Bosons with three-body repulsion on the ABB chain at filling 2

Each site of the infinite ABB chain (the pattern A, B, B repeats) holds any number of bosons, n = b†b. An A site (1/3 of all) has 2 AB bonds, and a B site has 1 AB bond and 1 BB bond.
H = −Σ_AB K_ij − Σ_BB K_ij + Σ u_i, with K_ij = b_i†b_j + h.c. and u = −2n(n − 1) + (20/3)n(n − 1)(n − 2), to which B sites add 10n.
Bound e, the lowest energy per site at mean density ⟨n⟩ = 2.

Bounds and percentage ranges are rounded outwards (lower ends down, upper ends up). Gaps and other percentages come from the printed numbers.

Anderson's bound writes H as a sum of overlapping cluster Hamiltonians h, each at least its lowest level. A chemical potential handles the density: replacing u by v = u − 9.1n shifts e by −18.2. Each h conserves N = Σ n, so small N can be diagonalized (levels at or near the minimum are rounded down, to certified floors). For the tail of large N, h is bounded by a sum of one-site floors, since ±K_ij ≤ n_i + n_j.
An AB bond, from A to B, has h = −K₁₂ + ½v₁ + ½v₂. On |0, 4⟩, |1, 3⟩, |2, 2⟩, |3, 1⟩, |4, 0⟩ it is [69.8, −2, 0, 0, 0; −2, 10.8, −√6, 0, 0; 0, −√6, −12.2, −√6, 0; 0, 0, −√6, 0.8, −2; 0, 0, 0, −2, 49.8]. For N = 0…4 the lowest levels are 0, −4.7426, −11.3822, −11.5878, −12.89395. For whole n the floor is (10/3)n³ − 11n² + (127/60)n ≥ 10n − 33.1 on A and (10/3)n³ − 11n² + (427/60)n ≥ 10n − 23.1 on B, so h ≥ 10N − 56.2, which is at least −6.2 from N = 5 on.
A BB bond has h = −K₁₂ + ½(v₁ + v₂). On |2, 2⟩, |3, 1⟩, |4, 0⟩ (symmetrized) it is [−2.2, −2√3, 0; −2√3, 15.8, −2; 0, −2, 69.8]. For N = 0…4 the lowest levels are 0, −0.55, −2.3361, −2.8152, −2.8455. For whole n the floor is (10/3)n³ − 11n² + (427/60)n ≥ 20n − 47.65 on each end, so h ≥ 20N − 95.3, which is at least 4.7 from N = 5 on.
So e ≥ 18.2 + 2/3 × (−12.89395) + 1/3 × (−2.8455) ≥ 8.6555.

For the star of bonds around an A site, let h be 0.99u − 18.88n at the centre, plus the mean of 0.16u − 2.2n − 1.12K over its 2 AB neighbours. For N = 0…8 the lowest levels are 0, −18.9137, −41.7756, −42.272, −42.9702, −43.4734, −44.01508, −42.1614, −39.7461. For whole n the floor is 6.6n³ − 21.78n² − 4.82n ≥ 9n − 61.96 on the centre and (8/15)n³ − 1.76n² + (11/30)n ≥ 9n − 28.56 on each of 2 tips, so h ≥ 9N − 119.08, which is at least −38.08 from N = 9 on.
For the star of bonds around a B site, let h be 0.79u − 15.56n at the centre, plus 0.005u + 0.085n − 0.44K for its AB neighbour, plus 0.13u − 2.05n − 0.5K for its BB neighbour. For N = 0…10 the lowest levels are 0, −7.7207, −18.5649, −19.4154, −20.7258, −20.7196, −20.7273, −20.5488, −19.9874, −18.8485, −16.9447. For whole n the floor is (79/15)n³ − 17.38n² + (527/150)n ≥ 3n − 26.36 on the centre, (1/30)n³ − 0.11n² − (167/600)n ≥ 3n − 16.905 on one tip and (13/15)n³ − 2.86n² + (223/300)n ≥ 3n − 9.11 on one tip, so h ≥ 3N − 52.375, which is at least −19.375 from N = 11 on.
The stars add up to H with u replaced by u − 18.71n, so e ≥ 37.42 + 1/3 × (−44.01508) + 2/3 × (−20.7273) ≥ 8.9301.

Trial states bound e from above. The best Gutzwiller product of one-site states that was found has n = 2. On-site energy 9.33333 and hopping 0 give e ≤ 9.3334. Products of clusters of 2 sites, holding 1/2 of the AB bonds and 1/2 of the BB bonds, give 9.1592. A pair gas starts from n = 2 everywhere, with energy 9.33333. Exciting a bond to the normalized first-order correction to its two sites costs Δ = 30.842 and 36, with matrix element τ = 3.3377 and 2√3 on AB and BB bonds. Let ψ be the square root of a distribution that excites disjoint bonds with weight y² each, y = 0.1 and 0.094. As ψ ≥ 0 and no off-diagonal element of H is positive, other hops can be dropped, and a bond that is excited with probability w adds at most w(Δ − 2τ/y). The monomer–dimer recursion gives w ≥ 0.0097205 and 0.0085891. With 2/3 and 1/3 bonds per site that adds at most −0.34067, so e ≤ 8.9927. Matrix-product states of bond dimension 2, 4, 8 and 12 give 9.1254, 8.9828, 8.9827 and 8.9827.

In the table, a cluster's bonds first have equal weights within a class, each with its share of its ends. Then each u, n and bond gets its own weight. The chemical potential is optimized for every entry. Sectors up to the listed N are certified one by one, on symmetric states, which hold the lowest level by Perron–Frobenius. Gaps from the reweighted bounds to 8.9827 are relative to T = 0.699, the size of the hopping energy in the matrix-product state.
clusters | sites | N ≤ | states in the largest sector | e ≥ (equal) | e ≥ (reweighted) | gap | seconds
bonds | 2, 2 | 24 | 25 | 8.6555 | 8.6878 | 42% | 0.3
stars | 3, 3 | 9 | 55 | 8.8625 | 8.9302 | 7.5% | 0.3
4 consecutive sites | 4, 4 | 12 | 455 | 8.9070 | 8.9733 | 1.3% | 1
5 consecutive sites | 5, 5 | 18 | 7315 | 8.9254 | 8.9799 | 0.40% | 13
6 consecutive sites | 6, 6 | 21 | 65780 | 8.9362 | 8.9807 | 0.29% | 290

For the 6 consecutive sites, leaving the weights of n, of u or of the bonds unoptimized gives 8.9557, 8.9499 or 8.9625. With all weights free, also making equivalent sites agree on every P(n) up to n = 5 is inconclusive, as that search ended with a weaker bound. Thus 8.9807 ≤ e ≤ 8.9827, and the Gutzwiller bound is too high by 50% to 51% of T.

With the hopping scaled by s, using reweighted 4 consecutive sites:
s | e ≥ | Gutzwiller e ≤ | its largest |⟨b⟩|
1/4 | 9.3112 | 9.3334 | 0
1/2 | 9.2446 (limited by the tail) | 9.3334 | 0
3/4 | 9.1325 (limited by the tail) | 9.3334 | 0
5/4 | 8.7656 | 9.3334 | 0
3/2 | 8.5080 | 9.3334 | 0
2 | 7.8410 | 9.2069 | 0.64
As e is concave in s, the true hopping energy at s = 1 is at least (8.7656 − 8.9827)/0.25 = −0.8684 and at most (8.9827 − 9.1325)/0.25 = −0.5992.